A rational local energy for a Coulomb-plus-quadratic potential in three dimensions

(a) A particle in three dimensions has H = −∇² + V with V = r²/4 − 1/r (ħ²/2m = 1). E₀ is its lowest energy with angular momentum ℓ = 2. Bound E₀ by Barta's inequality, with a polynomial factor in the positive function, and by a trial state.
(b) As in (a), with V = r² − 1/r.
(c) As in (a), with V = 9r² − 1/r.

Bounds are rounded outwards (lower ones down, upper ones up). Gaps and percentages come from the rounded numbers as printed.

(a) Writing ψ = r²Yf(r), with Y a spherical harmonic, makes f a radial function in 7 dimensions, with ∇²f = f″ + 6f′/r and weight r⁶.

If f > 0 and U = Hf/f, the energy of any gf is ∫f²(g′² + Ug²) with the same weight, so E₀ ≥ inf U.

Take f = φ = e^(−3r/2). Then
  f′/φ = −3/2
  ∇²f/φ = 9/4 − 9/r
  U = r²/4 − 9/4 + 8/r
  r(U − 5/2) = r³/4 − 19r/4 + 8 = (r − 5/2)²(r/4 + 39/32) + (1/32)(r − 7/2)² ≥ 0
so E₀ ≥ 5/2 = 2.5.

Take f = (1 − 6r/5 + 6r²/5)φ with φ = e^(−11r/5). It is positive, as 6r²/5 − 6r/5 + 1 = (6/5)(r − 1/2)² + 7/10. Then
  f′/φ = −66r²/25 + 126r/25 − 17/5
  ∇²f/φ = 726r²/125 − 4026r/125 + 1069/25 − 102/(5r)
  U = (3r⁴/10 − 3r³/10 − 2779r²/500 + 3876r/125 − 1039/25 + 97/(5r))/(1 − 6r/5 + 6r²/5)
  r(6r² − 6r + 5)(U − 23/8) = 3r⁵/2 − 3r⁴/2 − 1126r³/25 + 17229r²/100 − 8887r/40 + 97 = (r − 8/3)²[(r − 1)²(3r/2 + 3/2) + 8(r − 977/800)² + 16721/80000] + 3079r²/14400 + 347r/1800 ≥ 0
so E₀ ≥ 23/8 = 2.875.

Upper bound. The mean energy of any trial state is at least E₀. The state f = e^(−a²r²/2) has ⟨rⁿ⁺²⟩/⟨rⁿ⟩ = (n + 7)/(2a²) and ⟨r⟩ = 16/(5√π·a), and kinetic energy 7a²/2. So ⟨H⟩ = 7a²/2 + 7/(8a²) − 16a/(15√π), which has a minimum near a = 0.730, and a = 18/25 gives E₀ ≤ 1134/625 + 4375/2592 − 96/(125√π) < 3.069.

So 2.875 ≤ E₀ ≤ 3.069, a gap of 10% of the kinetic energy (1.86). Numerically (uncertified) E₀ ≈ 3.0666. On the same scale the lower bounds 2.500 and 2.875 miss it by 30% and 10%, and the upper by 0.13%.

(b) Take f = φ = e^(−2r). Then
  f′/φ = −2
  ∇²f/φ = 4 − 12/r
  U = r² − 4 + 11/r
  r(U − 21/4) = r³ − 37r/4 + 11 = r(r − 2)² + 4(r − 53/32)² + 7/256 ≥ 0
so E₀ ≥ 21/4 = 5.25.

Take f = (1 − 3r/2 + 5r²/2)φ with φ = e^(−3r). It is positive, as 5r²/2 − 3r/2 + 1 = (5/2)(r − 3/10)² + 31/40. Then
  f′/φ = −15r²/2 + 19r/2 − 9/2
  ∇²f/φ = 45r²/2 − 177r/2 + 80 − 27/r
  U = (5r⁴/2 − 3r³/2 − 43r²/2 + 86r − 157/2 + 26/r)/(1 − 3r/2 + 5r²/2)
  r(5r² − 3r + 2)(U − 6) = 5r⁵ − 3r⁴ − 73r³ + 190r² − 169r + 52 = (r − 11/6)²[5r(r − 2/3)² + 22(r − 5/6)² + 31r/36 + 5/108] + 85r/1296 + 1921/3888 ≥ 0
so E₀ ≥ 6.

Upper bound, from the last function. Averaging over the normalized φ², ⟨rⁿ⁺¹⟩/⟨rⁿ⟩ = (n + 7)/6, so ⟨1/r⟩ = 1, ⟨r⟩ = 7/6, ⟨r²⟩ = 14/9, ⟨r³⟩ = 7/3, ⟨r⁴⟩ = 35/9, ⟨r⁵⟩ = 385/54 and ⟨r⁶⟩ = 385/27. Then
  norm = ⟨25r⁴/4 − 15r³/2 + 29r²/4 − 3r + 1⟩ = 875/36 − 35/2 + 203/18 − 7/2 + 1 = 187/12
  kinetic = ⟨225r⁴/4 − 285r³/2 + 631r²/4 − 171r/2 + 81/4⟩ = 875/4 − 665/2 + 4417/18 − 399/4 + 81/4 = 1877/36
  potential = ⟨25r⁶/4 − 15r⁵/2 + 29r⁴/4 − 37r³/4 + 17r²/2 − 29r/4 + 3 − 1/r⟩ = 9625/108 − 1925/36 + 1015/36 − 259/12 + 119/9 − 203/24 + 3 − 1 = 10589/216
and E₀ ≤ (1877/36 + 10589/216)/(187/12) = 21851/3366 < 6.50.

So 6.00 ≤ E₀ ≤ 6.50, a gap of 14% of the kinetic energy (3.66). Numerically (uncertified) E₀ ≈ 6.390. On the same scale the lower bounds 5.25 and 6.00 miss it by 31% and 11%, and the upper by 3.0%.

(c) Take f = φ = e^(−3r). Then
  f′/φ = −3
  ∇²f/φ = 9 − 18/r
  U = 9r² − 9 + 17/r
  r(U − 135/8) = 9r³ − 207r/8 + 17 = 9r(r − 1)² + 18(r − 31/32)² + 55/512 ≥ 0
so E₀ ≥ 135/8 = 16.875.

Take f = (1 − 3r + 6r²)φ with φ = e^(−16r/3). It is positive, as 6r² − 3r + 1 = 6(r − 1/4)² + 5/8. Then
  f′/φ = −32r² + 28r − 25/3
  ∇²f/φ = 512r²/3 − 1216r/3 + 2164/9 − 50/r
  U = (54r⁴ − 27r³ − 485r²/3 + 1198r/3 − 2137/9 + 49/r)/(1 − 3r + 6r²)
  r(6r² − 3r + 1)(U − 75/4) = 54r⁵ − 27r⁴ − 1645r³/6 + 5467r²/12 − 9223r/36 + 49 = (r − 1/2)²[54r(r − 1)² + 135(r − 7/6)² + r/3 + 5/12] + 4(r − 247/288)² + 335/20736 ≥ 0
so E₀ ≥ 75/4 = 18.75.

Upper bound. The mean energy of any trial state is at least E₀. The state f = e^(−a²r²/2) has ⟨rⁿ⁺²⟩/⟨rⁿ⟩ = (n + 7)/(2a²) and ⟨r⟩ = 16/(5√π·a), and kinetic energy 7a²/2. So ⟨H⟩ = 7a²/2 + 63/(2a²) − 16a/(15√π), which has a minimum near a = 1.75, and a = 7/4 gives E₀ ≤ 343/32 + 72/7 − 28/(15√π) < 19.9514.

So 18.7500 ≤ E₀ ≤ 19.9514, a gap of 11% of the kinetic energy (10.8). Numerically (uncertified) E₀ ≈ 19.94992. On the same scale the lower bounds 16.8750 and 18.7500 miss it by 28% and 11%, and the upper by 0.014%.